Hydrogen in a hard sphere with a trigonal field

In atomic units and without spin, H = ½p² − 1/r + 0.04(x³ − 3xy²) in the continuum ball r < 4, with ψ = 0 at its wall. Enclose E, the lowest level with L_z ≡ 0 mod 3, odd parity in y and odd parity in z. Levels are counted within that sector.

Bounds are rounded outwards (lower ones and floors down, upper ones up). Gaps come from the printed numbers.

Split off U = 0.04(x³ − 3xy²), which is at least −2.56 in the ball. The rest separates, and local energies bound its first levels:
level | orbital (m) | at least | with U = −2.56
1 | 5g (3) | 1.7299 | −0.8301
2 | 7i (3) | 3.1156 | 0.5556
3 | 6g (3) | 3.8435 | 1.2835
4 | 8k (6) | 3.9163 | 1.3563
5 | 9l (3) | 4.7888 | 2.2288
6 | 10m (6) | 5.7330 | 3.1730

Try f = r⁴(4 − r)Y(4, 3), where Y(ℓ, m) are normalized spherical harmonics with Condon–Shortley signs, taken real and going as sin mφ.
  (x³ − 3xy²)Y(4, 3) = r³[−(4√143/143)Y(7, 6)], and ⟨r³⟩ = 1144/35.
With ⟨½p²⟩ = 39/16 and ⟨1/r⟩ = 13/40, E ≤ 2.4375 − 0.325 ≤ 2.1125, and the variance is 3.682. Temple's bound E ≥ ⟨H⟩ − variance/(ρ − ⟨H⟩) needs a floor ρ under level 2 but above ⟨H⟩, and 0.5556 is too low.

To raise it, replace U by sU − 2.56(1 − s), so that every level rises with s. A floor ρ for one level then stays valid at larger s. There, each negative root of (H − ρ)v = μ(H − ρ)²v in a basis gives a floor ρ + 1/μ for one of the levels below (Lehmann). With 123 polynomials, and each s chosen beforehand from their Ritz values:
s | floor used | new floors, from level 1 | seconds, given the matrices
0.35 | 3.1730 for level 6 | 0.0586, 1.4403, 2.1312, 2.3002, 3.1127 | 0.007
0.6 | 3.1127 for level 5 | 0.6845, 2.0584, 2.7214, 2.9894 | 0.005
0.7 | 2.9894 for level 4 | 0.9326, 2.3024, 2.9575 | 0.005
0.95 | 2.9575 for level 3 | 1.5474, 2.9045 | 0.005
With ρ = 2.9045 as the floor for level 2, the single function f gives about 2.11250 − 3.682/0.792, so E ≥ −2.6. Four orthogonal functions, each normalized, do better:
function | row of H | row of H² | coefficient
r⁴(4 − r)Y(4, 3) | 2.11250, 1.14614, −0.46521, 0 | 8.1451, 16.8388, −3.7635, −2.0442 | 50
r⁴(4 − r)(r − 22/7)Y(4, 3) | 1.14614, 5.22159, −0.28228, −0.34215 | 16.8388, 60.8210, −4.7647, −7.7227 | −14
r⁷(4 − r)Y(7, 6) | −0.46521, −0.28228, 5.04688, 2.69710 | −3.7635, −4.7647, 46.3316, 87.6428 | 7
r⁷(4 − r)(r − 17/5)Y(7, 6) | 0, −0.34215, 2.69710, 10.72518 | −2.0442, −7.7227, 87.6428, 279.8031 | −2
That mixture has ⟨H⟩ ≈ 4625.28416/2749 ≈ 1.68253, ⟨H²⟩ ≈ 7920.6084/2749 ≈ 2.8813 and variance 0.0504, so 1.641 ≤ E ≤ 1.683.

Lehmann's lower bound is Temple's for the best mixture. Here it and Ritz's upper bound use polynomials in r, x, y and z that vanish at the wall, and Δ ≈ 1.35 is the distance to level 2.
degree | functions | Lehmann from 2.9045 | Ritz | gap/Δ | seconds, given the matrices
5 | 1 | −2.6 | 2.2 | 3.6 | 0.003
6 | 2 | 1.57 | 1.74 | 0.13 | 0.003
7 | 4 | 1.62 | 1.74 | 0.089 | 0.003
8 | 7 | 1.632 | 1.694 | 0.046 | 0.003
9 | 11 | 1.6616 | 1.6716 | 0.0074 | 0.003
11 | 23 | 1.6666 | 1.6700 | 0.0025 | 0.005
13 | 41 | 1.669347 | 1.669436 | 6.6e-5 | 0.005
15 | 67 | 1.6694137 | 1.6694231 | 7.0e-6 | 0.006
18 | 123 | 1.669422566 | 1.669422643 | 5.7e-8 | 0.01
The first floor, 0.5556, is below E itself.

The best function has ⟨x³ − 3xy²⟩ ≈ −3.11 (f has 0), and its largest weights are 0.97161 on Y(4, 3), 0.02738 on Y(7, 6), 7.0e-4 on Y(6, 3), 2.9e-4 on Y(10, 9) and 1.5e-5 on Y(8, 3) (uncertified).

Scaling the applied field:
factor | steps in s | level 2's floor before | after | lower | upper
0.1 | 1 | 2.8596 | 3.1147 | 1.729311 | 1.729312
0.3 | 1 | 2.3476 | 3.0321 | 1.724591 | 1.724592
0.7 | 3 | 1.3236 | 3.0704 | 1.700674 | 1.700676
1 | 4 | 0.5556 | 2.9045 | 1.669422 | 1.669423
1.3 | 8 | −0.2124 | 2.9615 | 1.625793 | 1.625794